Vibrational levels v = 0 to 4 of ²⁷Al⁷⁵As

The ³Π state of ²⁷Al⁷⁵As, not rotating and with electron spin ignored, is modelled in cm⁻¹ on the whole line by

H = −1.912 d²/dx² + V, V = 17690y² + 200y³ + 900y⁵ + 2100y⁶, y = 1 − e⁻ˣ < 1.

Here x = 1.5(r − 2.321) for a bond length r in Å, and the reduced mass 19.837 u gives the kinetic coefficient K = 1.912. V was fitted to B3LYP/def2-TZVPP energies from 2.08 to 2.70 Å (rms error 0.3 cm⁻¹ about its unrounded minimum) and made to keep a single well outside that range; the rounded numbers define H.

Enclose the eigenvalues E₀ < … < E₄. Could a single Morse curve have these 5 levels? All claims are about this model, not about experiment.

Bounds, including derived ones and any figure marked "at least", are rounded outwards (lower ones down, upper ones up). Unless stated otherwise, widths and differences come from the printed numbers.

A lower bound on E₄ from a trial function needs one on E₅ first. The Morse curve M = 17660(y + 0.0007)² − 3 lies under V, since V − M ≈ 2.991 − 24.72y + 30y² + 200y³ + 900y⁵ + 2100y⁶ is never negative for y ≤ 1 (Sturm's theorem). Its levels, 367.7674(v + ½) − 1.912(v + ½)² − 3, are lower bounds by the min–max principle: E₀ ≥ 180.4, E₁ ≥ 544.3, E₂ ≥ 904.4, E₃ ≥ 1260.7, E₄ ≥ 1613.2 and E₅ ≥ 1961.8.

As trial functions take φ_v = exp(−(95.79 − v)x − 96.25e⁻ˣ) L_v^(191.58 − 2v)(192.5e⁻ˣ), with L a Laguerre polynomial. They are the eigenfunctions of a Morse curve close to 17713(y + 0.000416)², and their mean energies ε and variances σ² are rational. Kato's inequalities, ε − σ²/(β − ε) ≤ E_v ≤ ε + σ²/(ε − α) for E_(v−1) ≤ α < ε < β ≤ E_(v+1), pass each level's best bound so far to its neighbour. Going down, the first step is 1617.87335 − 4.2700/(1961.8 − 1617.87335) for E₄. Going up from E₀ ≤ 183.4440, the first step is 547.53586 + 1.557/364.09186 for E₁.

v | ε | σ² | lower | upper
0 | 183.44397 | 0.7365 | 183.4419 | 183.4440
1 | 547.53586 | 1.557 | 547.5315 | 547.5402
2 | 907.94053 | 1.522 | 907.9362 | 907.9448
3 | 1264.70465 | 1.804 | 1264.6995 | 1264.7098
4 | 1617.87335 | 4.2700 | 1617.8609 | 1617.8855

Lehmann's method uses all functions at once: if (H − λ)(H − 1961.8) is negative on a j-dimensional space, at least j levels lie between λ and 1961.8, and as at most 5 lie below that, E_(5−j) > λ. Take exp(−(91.79 + k)x − 96.25e⁻ˣ) for k = 0, …, N − 1, which span φ₀ to φ₄ at N = 5. With Ritz values from above, the widths, in parts per million of the fundamental (364.1 cm⁻¹), are as follows. The first row is the table above, and the others are taken before rounding. Only the first row's time includes optimizing the exponents.

functions | E₀ | E₁ | E₂ | E₃ | E₄ | time
one each | 5.8 | 24 | 24 | 28 | 68 | 600 ms
N = 5 | 0.0020 | 0.061 | 1.8 | 6.0 | 32 | 6 ms
N = 9 | <0.001 | <0.001 | <0.001 | 0.013 | 0.79 | 9 ms
N = 13 | <0.001 | <0.001 | <0.001 | <0.001 | <0.001 | 10 ms

Combining the same 5 functions divides the width by 2900 for E₀, and by 2.1 for E₄. For v = 2, ε is provably below E_v (by 0.00051), so the mean alone would have been a false upper bound. The best of these enclosures for ²⁷Al⁷⁵As, rounded outwards, are:

v | E_v | E_v − 2E_(v−1) + E_(v−2)
0 | [183.44206, 183.44207] | –
1 | [547.53575, 547.53576] | –
2 | [907.94104, 907.94105] | [−3.68842, −3.68838]
3 | [1264.70372, 1264.70373] | [−3.64263, −3.64259]
4 | [1617.86771, 1617.86772] | [−3.59871, −3.59867]

A Morse spectrum has equal second differences, so these levels are not one. Extrapolating it from the lowest three gives 6E₂ − 8E₁ + 3E₀ for v = 4. That lies in [1617.68634, 1617.68651], and is too low by at least 0.18 cm⁻¹.

Gaps and ratios use the printed bounds unless stated. Intermediate decimals and uncertified values are each rounded from full precision.